Lower bounds from spin-reflection positivity for a 12-site piece of the square lattice in the Hubbard model

The sites, with one orbital each, lie on a square grid:

 1   2   3   4   5   6
 7   8   9  10  11
    12

The 15 nearest-neighbour bonds are 1–2–3–4–5–6, 7–8–9–10–11, 1–7, 2–8, 3–9, 4–10, 5–11 and 8–12. The Hamiltonian is H = −t Σ hᵢⱼ + U Σ nᵢ↑nᵢ↓, where hᵢⱼ = Σσ (c†ᵢσ cⱼσ + h.c.) hops along a bond. Here t = 1 and U = 12, so energies are in units of t.

E(M) is the lowest energy of this finite lattice model with 12 electrons and Sᶻ = M, that is, with total spin at least M. We certify these energies and the spin gap.

Bounds are rounded outwards (lower ones down, upper ones up), unless marked ≈. Differences and percentages come from the printed numbers.

Sites 2, 4, 6, 7, 9, 11 and 12 form one sublattice, against five in the other, and we start from half the difference, M = 1. Exchange particles and holes for the down spins, with a sign on one sublattice. A state becomes a 792×792 matrix W, indexed by the occupations a of seven up electrons and b of seven down holes. H acts as L(W) = TW + WT + D∘W, where T is the spinless hopping, ∘ multiplies entries, and D(a, b) = 84 − 12a·b. The cross term is minus a Gram matrix.

Replacing a Hermitian W by |W| can't raise that term and changes no other, so some lowest state has W₀ ⪰ 0 (Lieb). If W ≻ 0 and L(W) ⪰ eW, then E(1) tr(W₀W) = tr(W₀L(W)) ≥ e tr(W₀W). This matrix form of Barta's bound needs only 792×792 factorizations for 627,264 amplitudes. The one-electron levels are ±2.798, ±2.137, ±1.185, ±0.918, ±0.595 and 0 (twice). W = 1 has L(W) = 2T, so the lowest seven give e ≈ 2×(−7.633) = −15.266. The best determinant found gives −2.45154 and a converged Lanczos vector −3.06282. Errors below are measured from the latter, as shares of the correlation energy between the two, 0.61128.

The matrix exp(−βT) is a projected spin-density-wave state, and multiplying its entries by exp(−gD), a Gutzwiller factor, keeps it positive. With tr W² = 1 and δ = 10⁻⁷ added to the diagonal, the largest e and the Rayleigh quotient bracket E(1) (a dash is below −100):

β | g = 0 | g = 0.05 | g = 0.1 | g = 0.2 | g = 0.3
0.07 | [−9.6, −1.7] | [−12.0, −1.0] | [−14, −0.6] | [−15, −0.1] | [−16, 0.0]
0.15 | [−4.6, −2.55] | [−8.6, −1.9] | [−11.4, −1.2] | [−15, −0.4] | [−15, −0.1]
0.2 | [−11.2, −2.50] | [−6.8, −2.31] | [−10.2, −1.5] | [−14, −0.5] | [−15, −0.1]
0.4 | [−66, 0.4] | [−9.0, −2.57] | [−6.2, −2.41] | [−12.1, −0.9] | [−15, −0.3]
0.7 | [–, 6.1] | [−26, −1.0] | [−5.8, −2.72] | [−10.3, −1.4] | [−14, −0.4]
1.5 | [–, 14.2] | [−47, 3.2] | [−15, −1.7] | [−9.6, −1.8] | [−13.0, −0.6]

The best lower bound here, at β = 0.15 and g = 0, errs by 251%, and the best upper bound, at β = 0.7 and g = 0.1, by 56%. Lanczos vectors grown from W = 1 needn't be positive, so δ is tuned for their lower bounds.

steps | least eigenvalue of W | δ | E(1) ≥ | error | E(1) ≤ | error
4 | 0.005 | 0.01 | −4.95 | 309% | −2.618 | 73%
8 | −0.01 | 0.03 | −6.78 | 608% | −2.874 | 31%
12 | −0.007 | 0.03 | −9.03 | 976% | −2.946 | 19%
16 | −0.01 | 0.1 | −10.26 | >1000% | −3.003 | 9.8%
24 | −0.003 | 0.01 | −10.11 | >1000% | −3.0532 | 1.6%
32 | −8×10⁻⁴ | 0.003 | −8.10 | 824% | −3.06211 | 0.12%
48 | −10⁻⁴ | 3×10⁻⁴ | −4.76 | 278% | −3.06281 | 0.0016%

After 199 Lanczos steps, W's eigenvalues begin 0.532, 0.227, 0.205, 0.174 and 0.171. With δ = 10⁻⁹ it proves −3.06284 ≤ E(1) ≤ −3.06282, in 8.6 s. Other sectors go the same way.

M | size of W | free electrons | E(M) ≥ | E(M) ≤ | E(M) − E(M − 1)
0 | 924 | −15.266 | −3.0629 | −3.0628 | –
1 | 792 | −15.266 | −3.0629 | −3.0628 | [−0.0001, 0.0001]
2 | 495 | −14.076 | −2.7853 | −2.7852 | [0.2775, 0.2777]
3 | 220 | −12.240 | −2.3738 | −2.3737 | [0.4114, 0.4116]
4 | 66 | −9.870 | −1.8015 | −1.8014 | [0.5722, 0.5724]
5 | 12 | −5.596 | −0.9858 | −0.9857 | [0.8156, 0.8158]
6 | 1 | 0.000 | 0.0000 | 0.0000 | [0.9857, 0.9858]

So E(1) belongs to a triplet, no state lies more than 0.0001 below it, and the lowest state of higher spin is 0.2775 to 0.2777 above it, against 1.190 for free electrons.